Classical Heisenberg spins on the honeycomb lattice, with J₁, J₂, J₃ and J₅

The infinite honeycomb lattice consists of the integer points (x, y) with x − y not divisible by 3, with metric R² = x² + xy + y². Each site has a classical unit vector S in three dimensions, and H = Σ J Sᵢ·Sⱼ, counting each pair once, with couplings labelled by symmetry class.

class | R² | example | pairs per site
1 | 1 | (1,0) to (0,1) | 3/2
2 | 3 | (2,0) to (0,1) | 3
3 | 4 | (−1,0) to (1,0) | 3/2
5 | 9 | (−2,0) to (1,0) | 3

Bound the ground-state energy per site, E₀, for (J₁, J₂, J₃, J₅) = (20, −7, −10, 7), (10, 5, 1, −2), (6, 4, 5, 4) and (4, 2, 2, −1).

Decimal bounds are rounded outwards (lower ones down, upper ones up). The field that saturates the spins is rounded up, and gaps come from the printed bounds.

The Luttinger–Tisza method relaxes |S| = 1 on every site to ⟨|S|²⟩ = 1 on average. The energy is then a quadratic form in Fourier modes, so E₀ ≥ min λ(k), where λ is the lowest eigenvalue of Λ = ½ Σ J e^(ik·r), summed over the separations r from one sublattice to another. Here k·r = ux + vy, and the sublattices are those of (0,1) and (1,0). The nonzero upper entries are
Λ₁₁ = Λ₂₂ = J₂(cos(2u−v) + cos(u+v) + cos(u−2v)) + J₅(cos 3u + cos(3u−3v) + cos 3v)
Λ₁₂ = (1/2)J₁(e^(i(u−v)) + e^(iv) + e^(−iu)) + (1/2)J₃(e^(2iu) + e^(−2iv) + e^(i(−2u+2v)))

Symmetric points of the zone, with some exact eigenvalues, are:
k₁ = (0°, 0°): (6J₂ + 6J₅ − 3J₁ − 3J₃)/2, (3J₁ + 6J₂ + 3J₃ + 6J₅)/2
k₂ = (120°, 0°): (6J₅ − 3J₂)/2 (×2)
k₃ = (120°, 60°): (J₁ − 2J₂ − 3J₃ − 2J₅)/2, (3J₃ − J₁ − 2J₂ − 2J₅)/2

For (20, −7, −10, 7), in terms of each class's mean C = ⟨Sᵢ·Sⱼ⟩, the energy per site is E = 30C₁ − 21C₂ − 15C₃ + 21C₅ ≥ −87. A squared sum of the spins a, b, c, … of a cluster is never negative, and averaging it over the cluster's symmetry images constrains these means. Brackets give the classes of its pairs. Elaborate squares can do better than simple ones, but are listed only where they match the best bound from λ.
On the centred triangle a (1,−1), b (1,0), c (2,0), d (0,1) [ab, bc, bd in class 1; ac, ad, cd in 2], L₁ = ⟨|a + 2b + c + d|²⟩ = 7 + 12C₁ + 6C₂ ≥ 0.
On the centred triangle a (−1,0), b (2,0), c (0,1), d (−1,3) [ac, bc, cd in 2; ab, ad, bd in 5], ⟨|a + b − c + d|²⟩ = 4 − 6C₂ + 6C₅, so L₂ = 2 − 3C₂ + 3C₅ ≥ 0.
On the rectangle a (0,−1), b (−1,0), c (1,0), d (0,1) [ab, cd in 1; ac, bd in 2; ad, bc in 3], ⟨|a + b − c − d|²⟩ = 4 + 4C₁ − 4C₂ − 4C₃, so L₃ = 1 + C₁ − C₂ − C₃ ≥ 0.
On (0,1), (3,1), (0,4) [all pairs in class 5], ⟨|a + b + c|²⟩ = 3 + 6C₅, so L₄ = 1 + 2C₅ ≥ 0. So E + 73/2 = (5/4)L₁ + (9/2)L₂ + 15L₃ + (15/4)L₄ ≥ 0.
In floating point, λ = −15, 63/2, −25 at the symmetric points. The least found is −35.0198, at k = (33.2°, −33.2°). A grid of N steps along each reciprocal period misses at most B(2π/N)²/8, where B sums bounds on Λ's second derivatives in those phases. With B = 152, the grids N = 8, 64, 8192 (refined only where needed, in interval arithmetic) have the least λ = −34.6155, −35.0082, −35.0198, and so prove E₀ ≥ −46.4, −35.20, −35.0199.
Coplanar spins at azimuth k·r + φ on the site at r (one φ for each sublattice), with k = (33.2°, −33.2°), φ = (0°, −160.1°), all at polar angle 90° (as whenever none is given), have C = (−0.67030, 0.22215, 0.08669, −0.42597) and E ≤ −35.0198. So −35.0199 ≤ E₀ ≤ −35.0198. Relative to the size of the upper bound, the gaps were 148% (bonds), 4.2% (squares) and 0.00029% (Luttinger–Tisza, all from the grid and rounding). The lower bound used only ⟨|S|²⟩ = 1, so it holds for every mode. The uniform mode has eigenvalue 15, so at magnetization M, E ≥ −35.0199 + 50.0199M², and a field h ≥ 100.04, which adds −hM, saturates the spins.

For (10, 5, 1, −2), E = 15C₁ + 15C₂ + (3/2)C₃ − 6C₅ ≥ −75/2.
On a (1,−1), b (−1,0), c (1,0), d (2,0), e (0,1) [ac, cd, ce in 1; ab, ad, ae, be, de in 2; bc in 3; bd in 5], ⟨|a − b + c + 2d + e|²⟩ = 8 + 8C₁ + 6C₂ − 2C₃ − 4C₅, so L₅ = 4 + 4C₁ + 3C₂ − C₃ − 2C₅ ≥ 0.
On (2,0), (0,1), (1,2) [all pairs in class 2], ⟨|a + b + c|²⟩ = 3 + 6C₂, so L₆ = 1 + 2C₂ ≥ 0.
On the regular hexagon a (1,0), b (2,0), c (0,1), d (2,1), e (0,2), f (1,2) [ab, ac, bd, ce, df, ef in 1; ad, ae, bc, bf, cf, de in 2; af, be, cd in 3], ⟨|a + b + c + d + e + f|²⟩ = 6 + 12C₁ + 12C₂ + 6C₃, so L₇ = 1 + 2C₁ + 2C₂ + C₃ ≥ 0. So E + 29/2 = 2L₅ + L₆ + (7/2)L₇ + 2(1 − C₅) ≥ 0.
Here λ = −15/2, −27/2, −13/2 at the symmetric points. The least found is −14.0367, at k = (111.1°, 0°). With B = 160/3, the grids N = 8, 64, 8192 have the least λ = −13.4706, −14.0239, −14.0367, and so prove E₀ ≥ −17.6, −14.089, −14.0368.
Coplanar spins with k = (111.1°, 0°), φ = (0°, 180°) have C = (−0.09334, −0.48693, 0.16054, 0.92891) and E ≤ −14.0367. So −14.0368 ≤ E₀ ≤ −14.0367. The gaps were 167% (bonds), 3.3% (squares) and 0.00071% (Luttinger–Tisza, all from the grid and rounding).

For (6, 4, 5, 4), E = 9C₁ + 12C₂ + (15/2)C₃ + 12C₅ ≥ −81/2.
On the sites of L₂, ⟨|a + b + c + d|²⟩ = 4 + 6C₂ + 6C₅, so L₈ = 2 + 3C₂ + 3C₅ ≥ 0.
On a (1,−1), b (−1,0), c (1,0), d (2,0), e (0,1), f (1,2) [ac, cd, ce in 1; ab, ad, ae, be, de, df, ef in 2; bc, cf in 3; af, bd in 5; bf in a further class 6, with R² = 12], ⟨|a + b + c + d + e + f|²⟩ = 6 + 6C₁ + 14C₂ + 4C₃ + 4C₅ + 2C₆, so 3 + 3C₁ + 7C₂ + 2C₃ + 2C₅ + C₆ ≥ 0. On a (0,−1), b (3,−1), c (1,0), d (2,0), e (−1,1), f (0,2) [bd, cd in 1; ac, ae, bc, ce, cf, ef in 2; df in 3; ad, de in a further class 4, with R² = 7; ab, af, bf in 5; be in 6], ⟨|a + 2b + c + d − e + 2f|²⟩ = 12 + 6C₁ + 2C₂ + 4C₃ + 16C₅ − 4C₆, so 6 + 3C₁ + C₂ + 2C₃ + 8C₅ − 2C₆ ≥ 0. Adding these two with weights 2 and 1 cancels C₆ and leaves 12 + 9C₁ + 15C₂ + 6C₃ + 12C₅ ≥ 0, or L₉ = 4 + 3C₁ + 5C₂ + 2C₃ + 4C₅ ≥ 0.
On the regular hexagon a (2,0), b (0,1), c (3,1), d (−1,3), e (2,3), f (0,4) [ab, ac, bd, ce, df, ef in 2; ad, ae, bc, bf, cf, de in 5; af, be, cd in 6], ⟨|a − b − c + d + e − f|²⟩ = 6 − 12C₂ + 12C₅ − 6C₆, so 1 − 2C₂ + 2C₅ − C₆ ≥ 0. On a (1,−1), b (−1,0), c (1,0), d (2,0), e (0,1), f (1,2) [ac, cd, ce in 1; ab, ad, ae, be, de, df, ef in 2; bc, cf in 3; af, bd in 5; bf in 6], ⟨|a + 2b + 2c + d + e + f|²⟩ = 12 + 12C₁ + 18C₂ + 12C₃ + 6C₅ + 4C₆, so 6 + 6C₁ + 9C₂ + 6C₃ + 3C₅ + 2C₆ ≥ 0. Adding these two with weights 2 and 1 cancels C₆ and leaves L₁₀ = 8 + 6C₁ + 5C₂ + 6C₃ + 7C₅ ≥ 0. So E + 25/2 = (1/4)L₈ + (3/2)L₉ + (3/4)L₁₀ ≥ 0.
Here λ = 15/2, 6, −25/2 at the symmetric points. The least found is −25/2, at k₃.
Collinear spins with k = (120°, 60°), φ = (0°, −60°) have C = (1/3, −1/3, −1, −1/3) and E = −25/2. So E₀ = −25/2. The gaps were 224% (bonds) and 0 (squares).

For (4, 2, 2, −1), E = 6C₁ + 6C₂ + 3C₃ − 3C₅ ≥ −18. Better, E + 6 = 3L₇ + 3(1 − C₅) ≥ 0.
Here λ = −6, −6, −2 at the symmetric points. The least found is −6, at k₁ and k₂.
Coplanar spins with k = (120°, 0°), φ = (0°, 0°) have C = (0, −1/2, 0, 1) and E = −6. So E₀ = −6. The gaps were 200% (bonds) and 0 (squares).